Classical Heisenberg spins on the hcp lattice, with J₁, J₁′, J₂ and J₄′

The infinite hcp lattice consists of the integer points (x, y, z) with x − y ≡ 0 mod 3 for even z and x − y ≡ 1 mod 3 for odd z, with metric R² = x² + xy + y² + 2z². Each site has a classical unit vector S in three dimensions, and H = Σ J Sᵢ·Sⱼ, counting each pair once, with couplings labelled by symmetry class.

class | R² | example | pairs per site
1 | 3 | (0,0,0) to (1,1,0), Δz = 0 | 3
1′ | 3 | (0,0,0) to (1,0,1), Δz = ±1 | 3
2 | 6 | (0,0,0) to (0,2,1) | 3
4′ | 9 | (0,0,0) to (3,0,0), Δz = 0 | 3

Bound the ground-state energy per site, E₀, for (J₁, J₁′, J₂, J₄′) = (3, 2, 1, −1), (4, 4, 3, 4), (−10, 4, −3, 3) and (4, 4, 1, −1).

Decimal bounds are rounded outwards (lower ones down, upper ones up). Gaps come from the printed bounds.

The Luttinger–Tisza method relaxes |S| = 1 on every site to ⟨|S|²⟩ = 1 on average. The energy is then a quadratic form in Fourier modes, so E₀ ≥ min λ(k), where λ is the lowest eigenvalue of Λ = ½ Σ J e^(ik·r), summed over the separations r from one sublattice to another. Here k·r = ux + vy + wz, and the sublattices are those of (0,0,0) and (1,0,1). The nonzero upper entries are
Λ₁₁ = Λ₂₂ = J₁(cos(2u−v) + cos(u+v) + cos(u−2v)) + J₄′(cos 3u + cos(3u−3v) + cos 3v)
Λ₁₂ = (1/2)J₁′(e^(i(u+w)) + e^(i(u−w)) + e^(i(−v+w)) + e^(i(−v−w)) + e^(i(−u+v+w)) + e^(i(−u+v−w))) + (1/2)J₂(e^(i(2u−2v+w)) + e^(i(2u−2v−w)) + e^(i(2v+w)) + e^(i(2v−w)) + e^(i(−2u+w)) + e^(i(−2u−w)))

Symmetric points of the zone, with some exact eigenvalues, are:
k₁ = (0°, 0°, 0°): 3J₁ − 3J₁′ − 3J₂ + 3J₄′, 3J₁ + 3J₁′ + 3J₂ + 3J₄′
k₂ = (0°, 0°, 90°): 3J₁ + 3J₄′ (×2)
k₃ = (120°, 0°, 0°): (6J₄′ − 3J₁)/2 (×2)
k₄ = (60°, −60°, 0°): J₁′ − J₁ − 3J₂ − J₄′, 3J₂ − J₁ − J₁′ − J₄′
k₅ = (120°, 0°, 90°): (6J₄′ − 3J₁)/2 (×2)
k₆ = (120°, 60°, 90°): −J₁ − J₄′ (×2)

For (3, 2, 1, −1), in terms of each class's mean C = ⟨Sᵢ·Sⱼ⟩, the energy per site is E = 9C₁ + 6C₁′ + 3C₂ − 3C₄′ ≥ −21. A squared sum of the spins a, b, c, … of a cluster is never negative, and averaging it over the cluster's symmetry images constrains these means. Brackets give the classes of its pairs. Elaborate squares can do better than simple ones, but are listed only where they match the best bound from λ.
On the equilateral triangle a (0,0,0), b (1,1,0), c (−1,2,0) [all pairs in class 1], ⟨|a + b + c|²⟩ = 3 + 6C₁, so L₁ = 1 + 2C₁ ≥ 0.
On the regular octahedron a (0,0,0), b (1,1,0), c (−1,2,0), d (1,0,1), e (−1,1,1), f (0,2,1) [ab, ac, bc, de, df, ef in class 1; ad, ae, bd, bf, ce, cf in 1′; af, be, cd in 2], ⟨|a + b + c + d + e + f|²⟩ = 6 + 12C₁ + 12C₁′ + 6C₂, so L₂ = 1 + 2C₁ + 2C₁′ + C₂ ≥ 0. So E + 15/2 = (3/2)L₁ + 3L₂ + 3(1 − C₄′) ≥ 0.
In floating point, λ = −3, 6, −15/2, −3, −15/2, −2 at the symmetric points. The least found is −15/2, at k₃ and k₅.
Coplanar spins at azimuth k·r + φ on the site at r (one φ for each sublattice), with k = (120°, 0°, 0°), φ = (0°, 180°), all at polar angle 90° (as whenever none is given), have C = (−1/2, 0, 0, 1) and E = −15/2. So E₀ = −15/2. Relative to the size of the upper bound, the gaps were 180% (bonds) and 0 (squares). The lower bound used only ⟨|S|²⟩ = 1, so it holds for every mode. The uniform mode has eigenvalue 15, so at magnetization M, E ≥ −15/2 + (45/2)M², and a field h ≥ 45, which adds −hM, saturates the spins.

For (4, 4, 3, 4), E = 12C₁ + 12C₁′ + 9C₂ + 12C₄′ ≥ −45.
On the centred triangle a (0,0,0), b (3,0,0), c (1,1,0), d (0,3,0) [ac, bc, cd in 1; ab, ad, bd in 4′], ⟨|a + b + c + d|²⟩ = 4 + 6C₁ + 6C₄′, so L₃ = 2 + 3C₁ + 3C₄′ ≥ 0.
On the regular hexagon a (2,−1,0), b (0,0,0), c (3,0,0), d (−1,2,0), e (2,2,0), f (0,3,0) [ab, ac, bd, ce, df, ef in 1; ad, ae, bc, bf, cf, de in 4′; af, be, cd in a further class 6, with R² = 12], ⟨|a − b − c + d + e − f|²⟩ = 6 − 12C₁ + 12C₄′ − 6C₆, so 1 − 2C₁ + 2C₄′ − C₆ ≥ 0. On a (1,−2,0), b (2,−1,0), c (0,0,0), d (3,0,0), e (1,1,0), f (−1,2,0), g (1,0,1) [ab, ac, bc, bd, be, ce, cf, de, ef in 1; bg, cg, eg in 1′; ag, dg, fg in 2; ae, bf, cd in 4′; ad, af, df in 6], ⟨|a + b + c + d + e + f + 2g|²⟩ = 10 + 18C₁ + 12C₁′ + 12C₂ + 6C₄′ + 6C₆, so 5 + 9C₁ + 6C₁′ + 6C₂ + 3C₄′ + 3C₆ ≥ 0. Adding these two with weights 3 and 1 cancels C₆ and leaves L₄ = 8 + 3C₁ + 6C₁′ + 6C₂ + 9C₄′ ≥ 0. So E + 13 = 3L₂ + L₃ + L₄ ≥ 0.
Here λ = 3, 24, 6, −13, 6, −8 at the symmetric points. The least found is −13, at k₄.
Collinear spins with k = (120°, 60°, 0°), φ = (0°, 60°) have C = (−1/3, 1/3, −1, −1/3) and E = −13. So E₀ = −13. The gaps were 246% (bonds) and 0 (squares).

For (−10, 4, −3, 3), E = −30C₁ + 12C₁′ − 9C₂ + 9C₄′ ≥ −60.
On the rhombus a (2,−1,0), b (0,0,0), c (3,0,0), d (1,1,0) [ab, ac, ad, bd, cd in 1; bc in 4′], ⟨|a − b − c + d|²⟩ = 4 − 6C₁ + 2C₄′, so L₅ = 2 − 3C₁ + C₄′ ≥ 0.
On the square a (0,0,0), b (1,1,0), c (−1,1,1), d (0,2,1) [ab, cd in 1; ac, bd in 1′; ad, bc in 2], ⟨|a − b + c − d|²⟩ = 4 − 4C₁ + 4C₁′ − 4C₂, so L₆ = 1 − C₁ + C₁′ − C₂ ≥ 0.
On the sites of L₃, L₇ = ⟨|a + b − 2c + d|²⟩ = 7 − 12C₁ + 6C₄′ ≥ 0. So E + 149/6 = L₂ + 4L₅ + 10L₆ + (5/6)L₇ ≥ 0.
Here λ = −24, −21, 24, −6, 24, 7 at the symmetric points. The least found is −24.4267, at k = (28.1°, 14.1°, 0°). A grid of N steps along each reciprocal period misses at most B(2π/N)²/8, where B sums bounds on Λ's second derivatives in those phases. With B = 1231/12, the grids N = 8, 64, 8192 (refined only where needed, in interval arithmetic) have the least λ = −24.4196, −24.4235, −24.42669, and so prove E₀ ≥ −32.4, −24.55, −24.4267, in 2 s.
Coplanar spins with k = (28.1°, 14.1°, 0°), φ = (0°, −174.8°) have C = (0.827593, −0.937332, −0.766978, 0.527365) and E ≤ −24.4266. So −24.4267 ≤ E₀ ≤ −24.4266. The gaps were 146% (bonds), 1.7% (squares) and 0.00041% (Luttinger–Tisza, all from the grid and rounding).

For (4, 4, 1, −1), E = 12C₁ + 12C₁′ + 3C₂ − 3C₄′ ≥ −30.
On a (2,−1,0), b (0,0,0), c (3,0,0), d (1,1,0), e (1,0,1) [ab, ac, ad, bd, cd in 1; ae, be, de in 1′; ce in 2; bc in 4′], ⟨|a + 2b − c + d + e|²⟩ = 8 + 6C₁ + 8C₁′ − 2C₂ − 4C₄′, so L₈ = 4 + 3C₁ + 4C₁′ − C₂ − 2C₄′ ≥ 0. So E + 19/2 = (1/2)L₁ + 4L₂ + L₈ + (1 − C₄′) ≥ 0.
Here λ = −6, 9, −9, −4, −9, −3 at the symmetric points. The least found is −9.2684, at k = (111.1°, 0°, 0°). With B = 509/12, the grids N = 8, 64, 8192 have the least λ = −8.7279, −9.2620, −9.26835, and so prove E₀ ≥ −12.0, −9.314, −9.2684, in 1 s.
Coplanar spins with k = (111.1°, 0°, 0°), φ = (0°, 180°) have C = (−0.48693, −0.09334, 0.16054, 0.92891) and E ≤ −9.2683. So −9.2684 ≤ E₀ ≤ −9.2683. The gaps were 224% (bonds), 2.5% (squares) and 0.0011% (Luttinger–Tisza, all from the grid and rounding).